Proving the ground-state spin of a tetrahedron of two-orbital ions with 10 electrons as the crystal field varies

The cluster has eight orbitals and 10 electrons, with model parameters in eV:
- ions A, B, C and D: orbitals a and b at ε = 0, with a raised by 0.3; U = 3, J = 0.7
Each atom has Σ εᵢnᵢ + U Σ nᵢ↑nᵢ↓, plus Kanamori's (U − 5J/2)nᵢnⱼ − 2J Sᵢ·Sⱼ + J(c†ᵢ↑c†ᵢ↓cⱼ↓cⱼ↑ + h.c.) for each pair of its orbitals. The hopping −t Σσ (c†ᵢσ cⱼσ + h.c.) has t = 0.2 for A(a)–B(a), B(a)–C(a), C(a)–D(a), A(a)–D(a), A(a)–C(a) and B(a)–D(a); t = 0.1 for A(b)–B(b), B(b)–C(b), C(b)–D(b), A(b)–D(b), A(b)–C(b) and B(b)–D(b).

Let H(λ) be this Hamiltonian with λ eV added to the levels of A(b), B(b), C(b) and D(b). E(S) is the finite model's lowest energy with 10 electrons and total spin S. Which spin is lowest at each point of 0 ≤ λ ≤ 4?

Lower bounds are rounded down (after a tiny safety margin that can shift even round values), intervals where the spin is proved are rounded inwards, and those that contain a crossing outwards. Percentages come from the printed intervals.

Values on a grid prove nothing in between, but each E is a minimum of functions linear in λ, and so is concave. It therefore lies above the chord through any two lower bounds, between their points, and below the straight line ⟨H(λ)⟩ of any one trial state, whose slope is that state's occupation of the raised orbitals. The lower bounds below come from verified Cholesky factorizations (the numbers of multiplets are 1176 for S = 0 and 28 for S = 3; 16 s in all), and the lines from the lowest state at each point, rounded upwards.

λ | E(0) ≥ | line above E(0) | E(3) ≥ | line above E(3) | other spins ≥
0 | 13.6534 | 13.6535 + 5.9939λ | 13.5375 | 13.5376 + 5.0001λ | 13.6702
0.5 | 16.1628 | 14.1615 + 4.0028λ | 16.0375 | 13.5376 + 5.0001λ | 16.1686
0.8 | 17.3633 | 14.1625 + 4.0012λ | 17.3999 | 14.2001 + 4.0001λ | 17.3694
1 | 18.1634 | 14.1628 + 4.0008λ | 18.1999 | 14.2001 + 4.0001λ | 18.1697
2 | 22.1639 | 14.1635 + 4.0003λ | 22.1999 | 14.2001 + 4.0001λ | 22.1703
2.2 | 22.9639 | 14.1644 + 3.9999λ | 22.9999 | 14.2001 + 4.0001λ | 22.9703
2.25 | 23.1639 | 14.1692 + 3.9977λ | 23.1999 | 14.2001 + 4.0001λ | 23.1703
2.5 | 23.7532 | 18.5263 + 2.0909λ | 24.1999 | 14.2001 + 4.0001λ | 23.9566
3 | 24.7906 | 18.606 + 2.0616λ | 26.1999 | 14.2001 + 4.0001λ | 25.0228
4 | 26.8361 | 18.7016 + 2.0337λ | 30.1999 | 14.2001 + 4.0001λ | 27.0697

The lines above E(0) from λ = 3 and 4 meet at λ ≈ 3.4265233, at a height of 25.6701. The nearest rival chord, under the other spins, is at 25.8959 there and clears both ends too, so S = 0 on that whole interval. Between λ = 0.5 and 0.8, the chord under E(0) minus the line 13.5376 + 5.0001λ above E(3) goes from 0.12515 to −0.17438, which gives S = 3 from 0.5 up to 0.62. Between λ = 2.5 and 2.25, the chord under the other spins minus the line 18.5263 + 2.0909λ above E(0) goes from 0.20305 to −0.060525, which gives S = 0 from 2.5 down to 2.31. The points were chosen one at a time, each near the middle of a long stretch that was still open. Using every interval's chords and the lines from its two ends, they decide this much:

point added | proved | share of the range left open
0 and 4 | S = 3 on (0, 0.06); S = 0 on (3.83, 4) | 94%
2 | S = 3 on (0, 0.15); S = 0 on (1.98, 2) and (3.44, 4) | 82%
1 | S = 3 on (0, 0.23); S = 0 on (0.99, 2) and (3.44, 4) | 55%
3 | S = 3 on (0, 0.23); S = 0 on (0.99, 2) and (2.71, 4) | 37%
0.5 | S = 3 on (0, 0.62); S = 0 on (0.89, 2) and (2.71, 4) | 25%
2.5 | S = 3 on (0, 0.62); S = 0 on (0.89, 2.01) and (2.37, 4) | 16%
2.2 | S = 3 on (0, 0.62); S = 0 on (0.89, 2.2) and (2.34, 4) | 10%
0.8 | S = 3 on (0, 0.62); S = 0 on (0.74, 2.2) and (2.34, 4) | 6.5%
2.25 | S = 3 on (0, 0.62); S = 0 on (0.74, 2.25) and (2.31, 4) | 4.5%

The septet and the singlet cross somewhere in 0.62 ≤ λ ≤ 0.74.